Two-electron density-matrix bounds for triplet VC⁺, (8e, 10o)

The bond length is set to 1.61 Å. H is the Coulomb Hamiltonian of 8 electrons in the 10 natural orbitals of a ³A₁ CASSCF/def2-SVP solution, with 10 inner orbitals (6 a₁, 2 b₁, 2 b₂) kept full. This finite model is defined by its integrals in double precision, and its lower bounds say nothing about the continuum.

Orbitals (C2v labels; main atomic weights; outer means beyond the valence shells):
1 (a₁): σ; C 2s 82%, V 3d 12%
2 (b₁), 3 (b₂): π; V 3d 52%, C 2p 47%
4 (a₁): V 3dδ
5 (a₁): σ; C 2p 46%, V 3d 43%
6 (b₁), 7 (b₂): π*; C 2p 52%, V 3d 46%
8 (a₁): σ*; C 2p 51%, V 3d 42%
9 (a₁): partly outer C sσ
10 (a₂): outer C dδ

The determinant Φ with occupations |2221100000⟩ and unpaired spins up lies at −980.0743 hartree. E is H's lowest triplet eigenvalue, in millihartree (mEh) from there, and −E will be called the correlation energy. How closely does each positivity condition bound E, and what does it forbid?

Energy bounds are rounded outwards (lower ones down, upper ones up). The gaps and percentages that follow come from the printed numbers, and are rounded down where marked ≥.

⟨H⟩ is linear in the one- and two-electron density matrices (the moments), so its minimum under conditions that every state obeys is a lower bound, here certified in interval arithmetic. The minimizing moments are called the optimum. With annihilators a, occupations n = a†a and their total N, ⟨B†B⟩ ≥ 0 for any linear combination B of monomials aa (D), a†a† (Q) or a†a (G). For aaa (T1) or a†aa (T2), the three-electron terms cancel in ⟨B†B + BB†⟩ ≥ 0. T2′ is ⟨B†B + CC†⟩ ≥ 0, where C is of type a†aa and B adds single annihilators to it. The moments are averaged over the triplet (Ψ's below, too), and obey the sum rules ⟨S²⟩ = 2 and ⟨X(N − 8)⟩ = 0 for X = 1 or a†a. So the 8 electrons form 9 singlet and 19 triplet pairs, and the 12 holes 20 and 46. The 755 distinct moments fill blocks of these sizes.
operators | A₁ | A₂ | B₁ | B₂
D, Q, spin 0 | 22 | 9 | 12 | 12
D, Q, spin 1 | 12 | 9 | 12 | 12
G, spin 0 | 34 | 18 | 24 | 24
G, spin 1 | 34 | 18 | 24 | 24
T1, spin 1/2 | 93 | 73 | 82 | 82
T1, spin 3/2 | 24 | 32 | 32 | 32
T2, spin 1/2 | 284 | 220 | 248 | 248
T2, spin 3/2 | 117 | 105 | 114 | 114

H couples Φ by V = 294 mEh to a function with occupations |2111111000⟩ that lies Δ = 894 above it, so those two alone reach about Δ/2 − √(V² + Δ²/4) = −88. Full CI (5,154 ³A₁ functions) gives a state Ψ with the leading weights |2221100000⟩ 0.821, |2111111000⟩ 0.029, |2021120000⟩ 0.025, |2201102000⟩ 0.025, |2121010100⟩ 0.015, |2211001100⟩ 0.015 and occupations 1.957, 1.860, 1.860, 1.000, 0.968, 0.141, 0.141, 0.060, 0.011, 0.003. Another triplet lies only about 33 mEh higher, so an optimum may resemble a mixture of states more than Ψ. Ψ proves E ≤ −231.13 and is numerically exact, so a lower bound's gap to that is its own slack. Among cheaper upper bounds, CISD (215 functions) gives −196, CISDT (1,123 functions) gives −205 and CISDTQ (2,906 functions) gives −228.8, with excitations counted by orbital occupations.

In the ladder, Pauli caps each spin orbital at one electron. An eigenvalue is the least value of a condition's mean square over B with coefficients of norm 1, and the last column has those below −10⁻⁵ of the next two conditions, at each optimum.
conditions | E ≥ | gap | gap over −E | seconds | eigenvalues
D | −4480 | 4248.87 | 1838% | 0.5 | Q −3.0, G −12
D+Pauli | −3667 | 3435.87 | 1487% | 0.6 | Q −1.0, G −4.3
DQ | −3088 | 2856.87 | 1236% | 0.9 | G −3.0, T1 −0.50
DG | −308.2 | 77.07 | 33% | 1.0 | Q −0.21, T1 −0.21
DQG | −292.4 | 61.27 | 27% | 1.1 | T1 −0.039, T2 −0.060
DQG+T1 | −272.3 | 41.17 | 18% | 2.8 | T2 −0.032, T2′ −0.036
DQG+T2 | −258.1 | 26.97 | 12% | 15 | T1 −0.024, T2′ −0.018
DQG+T1+T2 | −253.5 | 22.37 | 9.7% | 17 | T2′ −0.013
DQG+T1+T2′ | −238.78 | 7.65 | 3.3% | 21 | –

D alone lets orbital 5 [σ] hold 3.21 electrons, and Pauli closes 19% of the D gap.

The D+Pauli optimum violates Q, for example on orbitals 1, 5 [σ]. Take B₁ = a†₅↑a†₅↓ and B₂ = a†₁↑a†₁↓.
rounded mean of | Ψ | D+Pauli
B₁†B₁ = (1−n₅↑)(1−n₅↓) = 1 − n₅↑ − n₅↓ + n₅↑n₅↓ | 0.040 | 2.669
B₂†B₂ = (1−n₁↑)(1−n₁↓) = 1 − n₁↑ − n₁↓ + n₁↑n₁↓ | 0.007 | 0.236
B₁†B₂ = a₅↓a₅↑a†₁↑a†₁↓ = a†₁↑a†₁↓a₅↓a₅↑ | −0.003 | −1.641
In the last column the cross term's size exceeds the Cauchy–Schwarz limit √(2.669×0.236) = 0.794. For B = B₁ + 2B₂, ⟨B†B⟩ = 2.669 + 4×0.236 − 4×1.641 = −2.951, against 0.056 in Ψ. In all, Q closes 17% of the D+Pauli gap. Imposing this 2×2 block alone gives E ≥ −3608, or 10% of the gain from Q. All of Q on these 2 orbitals gives E ≥ −3500, or 29% of that gain.

The DQ optimum violates G, for example on orbitals 2, 3 [π] and 6, 7 [π*]. Take B₁ = a†₂↑a₆↓ and B₂ = a†₃↑a₇↓.
rounded mean of | Ψ | DQ
B₁†B₁ = (1−n₂↑)n₆↓ = n₆↓ − n₂↑n₆↓ | 0.042 | −0.078
B₂†B₂ = (1−n₃↑)n₇↓ = n₇↓ − n₃↑n₇↓ | 0.042 | −0.078
B₁†B₂ = a†₆↓a₂↑a†₃↑a₇↓ = −a†₃↑a†₆↓a₇↓a₂↑ | 0.021 | 1.468
The last column's −0.078 for B₁ is already impossible, and the cross term makes it worse. For B = B₁ − B₂, ⟨B†B⟩ = −0.078 − 0.078 − 2×1.468 = −3.092, against 0.042 in Ψ. In all, G closes 98% of the DQ gap. Imposing this 2×2 block alone gives E ≥ −3069, or 0.7% of the gain from G. All of G on these 4 orbitals gives E ≥ −3004, or 3.0% of that gain.

The DG optimum violates Q, for example on orbital 5 [σ]. For B = a†₅↑a†₅↓, B†B = (1−n₅↑)(1−n₅↓) = 1 − n₅↑ − n₅↓ + n₅↑n₅↓ has the mean 0.040 in Ψ, but −0.071 in that optimum. In all, Q closes 21% of the DG gap. Imposing this inequality alone gives E ≥ −307.0, or 7.6% of the gain from Q.

The DQG optimum violates T1, for example on orbitals 5 [σ] and 8 [σ*]. For B = a₈↑a₅↓a₅↑ (braces are anticommutators), {B†, B} = n₅↑n₅↓n₈↑ + (1−n₅↑)(1−n₅↓)(1−n₈↑) = 1 − n₅↑ − n₅↓ − n₈↑ + n₅↑n₅↓ + n₅↑n₈↑ + n₅↓n₈↑ has the mean 0.021 in Ψ, but −0.027 in that optimum. In all, T1 closes 33% of the DQG gap. Imposing this inequality alone gives E ≥ −291.7, or 3.5% of the gain from T1. All of T1 on these 2 orbitals gives E ≥ −291.6, or 4.0% of that gain.

The DQG optimum violates T2, for example on orbitals 4 [V 3dδ], 5 [σ] and 8 [σ*]. Take B₁ = a†₄↓a₅↓a₅↑, B₂ = a†₄↓a₈↑a₅↓ and B₃ = a†₄↑a₈↑a₅↑.
rounded mean of | Ψ | DQG
{B₁†, B₁} = (1−n₄↓)n₅↑n₅↓ + n₄↓(1−n₅↑)(1−n₅↓) = n₄↓ − n₄↓n₅↑ − n₄↓n₅↓ + n₅↑n₅↓ | 0.024 | 0.135
{B₂†, B₂} = (1−n₄↓)n₅↓n₈↑ + n₄↓(1−n₅↓)(1−n₈↑) | 0.180 | 0.118
{B₃†, B₃} = (1−n₄↑)n₅↑n₈↑ + n₄↑(1−n₅↑)(1−n₈↑) | 0.171 | 0.109
{B₁†, B₂} = −[(1−n₄↓)n₅↓ − n₄↓(1−n₅↓)]a†₅↑a₈↑ = (n₄↓ − n₅↓)a†₅↑a₈↑ | −0.001 | −0.041
{B₁†, B₃} = −[n₅↑ + (1−n₅↑)]a†₄↑a†₅↓a₈↑a₄↓ = −a†₄↑a†₅↓a₈↑a₄↓ | −0.004 | −0.042
{B₂†, B₃} = −[n₈↑ + (1−n₈↑)]a†₄↑a†₅↓a₅↑a₄↓ = −a†₄↑a†₅↓a₅↑a₄↓ | −0.146 | −0.116
For B = B₁ + 2B₂ + 2B₃, the last column gives ⟨B†B + BB†⟩ = 0.135 + 4×0.118 + 4×0.109 − 4×0.041 − 4×0.042 − 8×0.116 = −0.217, against 0.240 in Ψ. In all, T2 closes 56% of the DQG gap. Imposing this 3×3 block alone gives E ≥ −292.0, or 1.2% of the gain from T2. All of T2 on these 3 orbitals gives E ≥ −292.0, or 1.2% of that gain.

The DQG+T1 optimum violates T2, for example on orbitals 2 [π] and 10 [outer C dδ]. For B = a†₁₀↓a₁₀↑a₂↑, {B†, B} = n₂↑n₁₀↑(1−n₁₀↓) + (1−n₂↑)(1−n₁₀↑)n₁₀↓ = n₁₀↓ + n₂↑n₁₀↑ − n₂↑n₁₀↓ − n₁₀↑n₁₀↓ has the mean 0.0009 in Ψ, but −0.0011 in that optimum. In all, T2 closes 46% of the DQG+T1 gap. Imposing this inequality alone gains next to nothing. All of T2 on these 2 orbitals gains next to nothing.

T2′ closes 66% of the DQG+T1+T2 gap. Its eigenvalue −0.013 at that optimum belongs to B = 0.86 a₈↑ − 0.17 a₉↑ + 0.16 a†₈↓a₅↓a₅↑ + 0.12 n₄↓a₅↑ + 0.12 a†₆↓a₅↑a₂↓ + …

The optima's moments, here and above, are uncertified. In this selection, n with no arrow counts both spins, and S is an orbital's spin.
rounded mean of | Ψ | DQG+T1+T2′ | DQG+T1 | DQG | DQ
n₁ | 1.957 | 1.951 | 1.943 | 1.933 | 0.942
n₂, n₃ | 1.860 | 1.830 | 1.726 | 1.700 | 1.000
n₄ | 1.000 | 0.949 | 0.991 | 0.973 | 1.000
n₅ | 0.968 | 1.032 | 1.163 | 1.241 | 0.995
n₆, n₇ | 0.141 | 0.157 | 0.163 | 0.160 | 0.999
n₈ | 0.060 | 0.078 | 0.100 | 0.106 | 0.972
n₉ | 0.011 | 0.013 | 0.020 | 0.022 | 0.091
n₁₀ | 0.003 | 0.004 | 0.007 | 0.007 | 0.001
a†₆↑a†₆↓a₂↓a₂↑ | −0.168 | −0.170 | −0.181 | −0.176 | −0.292
a†₈↑a†₈↓a₁↓a₁↑ | −0.042 | −0.045 | −0.061 | −0.075 | 0.001
a†₆↑a†₆↓a₁↓a₁↑ | −0.032 | −0.034 | −0.051 | −0.061 | 0.000
S₄·S₅ | 0.219 | 0.193 | 0.176 | 0.174 | −0.097
S₂·S₆ | −0.028 | −0.025 | −0.020 | −0.026 | 0.864

So −238.78 ≤ E ≤ −231.13. CISD provably holds at least 196/292.4 ≥ 67.0% of the correlation energy by DQG, and 196/238.78 ≥ 82.0% by DQG+T1+T2′.